Extinction rate of branching run-and-tumble particles

Each site of an infinite chain is empty (0) or holds a particle (moving right, R, or left, L). Strings of adjacent sites change as follows:
R → 0 and L → 0 at rate 1 each
R0 → 0R and 0L → L0 at rate 0.5 each
R → L and L → R at rate 0.5 each
R0 → RR and 0L → LL at rate 0.5 each
0R → LR and L0 → LR at rate 0.25 each
Bound the gap α above the empty state: the supremum of the rates at which the mean particle number decays exponentially from every finite start.

Bounds are rounded outwards (lower ones down, upper ones up). Percentages come from the printed bounds.

Let [w] count the occurrences of a pattern w, with * for any site, and let a prime denote the expected rate of change. Empty sites can be eliminated, as in [R0] = [R] − [RL] − [RR]. Then
[L]′ = −[L] + 0.75[R] − 0.5[LL] − 0.25[LR] − 0.5[RL] − 0.25[RR]
[R]′ = 0.75[L] − [R] − 0.25[LL] − 0.25[LR] − 0.5[RL] − 0.5[RR]
[LL]′ = 0.5[L] − 4[LL] + 0.5[LR] + [L*L] + 0.25[L*R] − 0.5[LLL] − 0.25[LLR] − [LRL] − 0.25[LRR] + 0.5[RLL]
[LR]′ = 0.25[L] + 0.25[R] + 0.25[LL] − 4.5[LR] + 0.25[RR] + 0.5[LLR] + 0.5[LRL] + 0.5[LRR] + 0.5[RLR]
[RL]′ = 0.5[LL] − 3[RL] + 0.5[RR] + 0.25[L*L] − 0.25[LLL] − 0.25[LRL] + 2[R*L] + 0.25[R*R] − 2[RLL] − 0.25[RLR] − 2[RRL] − 0.25[RRR]
[RR]′ = 0.5[R] + 0.5[LR] − 4[RR] + 0.25[L*R] − 0.25[LLR] − 0.25[LRR] + [R*R] − [RLR] + 0.5[RRL] − 0.5[RRR]

Lower bounds. These equations need not close. It is enough to find a combination F, at least a multiple of the particle number, with F′ ≤ −γF in every finite configuration; then α ≥ γ.
- F = [L] + [R] has F′ = −0.25[L] − 0.25[R] − 0.75[LL] − 0.5[LR] − [RL] − 0.75[RR]. On the configurations R, L, RR, RL, LR, LL, −F′/F is 0.25, 0.25, 0.63, 0.75, 0.50, 0.63. In general −F′ − 0.25F = 0.75[RR] + [RL] + 0.5[LR] + 0.75[LL] ≥ 0, so α ≥ 0.25.
- F = 50[L] + 50[R] − 14[LL] − 10[LR] − 20[RL] − 14[RR] = 34[R] + 36[L] + 10[0R] + 14[0L] + 6[R0] + 2[RR] has F′ = −22[L] − 22[R] + 6[LL] + 6[LR] + 10[RL] + 6[RR] − 19[L*L] − 7[L*R] + 12[LLL] + 2[LLR] + 14[LRL] + 2[LRR] − 40[R*L] − 19[R*R] + 33[RLL] + 14[RLR] + 33[RRL] + 12[RRR]. On the configurations R, L, RR, RL, LR, LL, −F′/F is 0.44, 0.44, 0.44, 0.43, 0.42, 0.44. In general −F′ − 0.42F = 1.88[RR] + 0.4[RL] + 0.2[LR] + 1.88[LL] + [0R0] + [0L0] + 19[R0R] + 40[R0L] + 6[RRR] + 6[RRL] + 4[RLR] + 6[RLL] + 7[L0R] + 19[L0L] + 4[LRR] + 4[LRL] + 4[LLR] + 6[LLL] ≥ 0, so α ≥ 0.42.

Upper bounds. Ending the process once its particles span more than 2 sites only speeds the decay. The shapes R, L, RR, RL, LR, LL then have the generator G = [[−2.25,0.5,0.5,0,0.25,0], [0.5,−2.25,0,0,0.25,0.5], [2,0,−4.25,0.5,0.5,0], [1,1,0.5,−3.5,0,0.5], [1,1,0.5,0,−5,0.5], [0,2,0,0.5,0.5,−4.25]]. The vector f = (15, 15, 14, 18, 11, 14) has −Gf = (16.5, 16.5, 15, 19, 11, 15) ≤ 1.10f, so α ≤ 1.10. Widths 1, 2, 3, 5, 7 with f optimized give 1.75, 1.09, 0.812, 0.598, 0.526 (the last in 2 s).

An F with F′ ≥ −γF likewise gives α ≤ γ. Linear programs over the patterns up to each length, verified in integers, give:
length | α ≥ | α ≤ | seconds
1 | 0.250 | 1.00 | 0.2
2 | 0.437 | 0.708 | 0.2
3 | 0.468 | 0.605 | 0.3
4 | 0.475 | 0.551 | 0.8
5 | 0.477 | 0.522 | 9

So 0.477 ≤ α ≤ 0.522, a width of 8.6% of the upper bound. Counts of single sites reach 48% of the upper bound.